Rydberg blockade on a 16-site patch of the triangular lattice, at detuning Δ = 2

16 atoms sit on a triangular grid of spacing 1 (dots are empty):
   .   1   .
 .   2   3   .
   4   5   6
 7   8   9  10
  11  12  13
 .  14  15   .
   .  16   .
A radius of 1.3 blockades 33 pairs. No such pair may be doubly excited. In units of half the Rabi frequency, H = −Σ σˣᵢ − Δk on the allowed configurations, where k counts excited atoms and Δ = 2. Bound the lowest energy E₀.

Bounds, including those on Hψ/ψ, ⟨k⟩ and the cliques' levels, are rounded outwards (lower ones down, upper ones up). Widths come from the printed bounds.

Keeping the blockade only inside the cliques {1,2,3}, {4,7,8}, {5,6,9}, {10,13}, {11,12,14}, {15,16} enlarges the space, which can only lower the energy. Each clique is then a superatom whose drive grows as √size, with lowest level −(2 + √(4 + 4×3))/2 = −3 and −(2 + √(4 + 4×2))/2 > −2.733, so E₀ ≥ −4×3 − 2×2.733 = −17.466.

Off-diagonal elements are ≤ 0, so E₀ ≥ min Hψ/ψ for any ψ > 0 (Barta). The N(k) configurations with k excitations leave at most F(k) atoms free to be excited. Take ψ = 1.09ᵏ. Then Hψ/ψ (last column) is lowest for an excited set that leaves the most free:
k | N | such a set | its free atoms | F | −k/1.09 − 2k − 1.09F ≥
0 | 1 | {} | {1…16} | 16 | −17.44
1 | 16 | {1} | {4…16} | 13 | −17.09
2 | 87 | {1,16} | {4…13} | 10 | −16.74
3 | 196 | {1,4,6} | {11…16} | 6 | −15.3
4 | 176 | {1,4,11,16} | {6,9,10,13} | 4 | −16.03
5 | 46 | {1,4,6,11,13} | {16} | 1 | −15.68
6 | 2 | {1,4,6,11,13,16} | {} | 0 | −17.51
So this ψ gives E₀ ≥ −17.51. From above, ψ = 1.5ᵏ weights the rows by N×2.25ᵏ ≈ 1, 36, 440, 2233, 4511, 2653, 259. The unrounded weights give ⟨k⟩ ≥ 3.994, so E₀ ≤ −(2 + 2/1.5)⟨k⟩ ≤ −13.31.

Now let ψ be any function of k. Barta gives E₀ ≥ −15.96 if every ratio r(k) = ψ(k+1)/ψ(k) has F(k)r(k) ≤ 15.96 − 2k − k/r(k−1). Rounding each down:
  r(0) = 15.96/16 → 0.9975
  r(1) = (15.96 − 2 − 1/0.9975)/13 → 0.9967
  r(2) = (15.96 − 4 − 2/0.9967)/10 → 0.9953
  r(3) = (15.96 − 6 − 3/0.9953)/6 → 1.1576
  r(4) = (15.96 − 8 − 4/1.1576)/4 → 1.1261
  r(5) = (15.96 − 10 − 5/1.1261)/1 → 1.5198
and finally 15.96 − 12 − 6/1.5198 ≈ 0.012 ≥ 0. This is a tridiagonal eigenproblem with squared off-diagonals (k+1)F(k) = 16, 26, 30, 24, 20, 6. Rayleigh's upper bound replaces F(k) by its mean (k+1)N(k+1)/N(k), giving 16, 2²×87/16 ≈ 21.8, 3²×196/87 ≈ 20.3, 4²×176/196 ≈ 14.4, 5²×46/176 ≈ 6.53, 6²×2/46 ≈ 1.57.

Or each excited atom brings its own factor:
atoms | neighbours | factor | true occupation ≈
1, 16 | 1: {2,3} | 1.6 | 0.83
7, 10 | 7: {4,8,11} | 1.21 | 0.28
2, 3, 14, 15 | 2: {1,3,4,5} | 0.61 | 0.01
4, 6, 11, 13 | 4: {2,5,7,8} | 1.21 | 0.52
5, 12 | 5: {2,3,4,6,8,9} | 1.21 | 0.27
8, 9 | 8: {4,5,7,9,11,12} | 0.61 | 0.005
Of the 524 configurations, none is worse than the first of these three:
  {2,6,8,13,14} excited, none free: −10 − 3/0.61 − 2/1.21 ≥ −16.571
  {1,5,7,10,12,16} excited, none free: −12 − 2/1.6 − 4/1.21 ≥ −16.556
  {1,4,6,11,13,16} excited, none free: −12 − 2/1.6 − 4/1.21 ≥ −16.556
So E₀ ≥ −16.571, against −17.51 with one factor.

Barta's and Rayleigh's bounds, each optimized separately, with parameters counted after symmetry and widths relative to the 2.6112 that driving provably gains below −12:
  ψ(k), from the two tridiagonal eigenvalues (6 parameters): [−15.9584, −13.5492], 92%
  a factor per excited atom (6 parameters): [−16.5548, −14.5773], 76%
  × a function of k (11 parameters): [−15.5195, −14.5813], 36%
  × a factor per free atom (16 parameters): [−14.8532, −14.5895], 10%
  × pair factors at distance 2 in the blockade graph (26 parameters): [−14.7558, −14.5911], 6.3%
  eigenvector (all 524 configurations): [−14.6113, −14.6112]

Elsewhere ψ(k) gives [−3.45, −3.20] at Δ = −4, [−9.06, −7.62] at Δ = 0 and [−120.31, −120.07] at Δ = 20. For large Δ the ends approach −6Δ − 6/Δ and −6Δ − 1.57/Δ.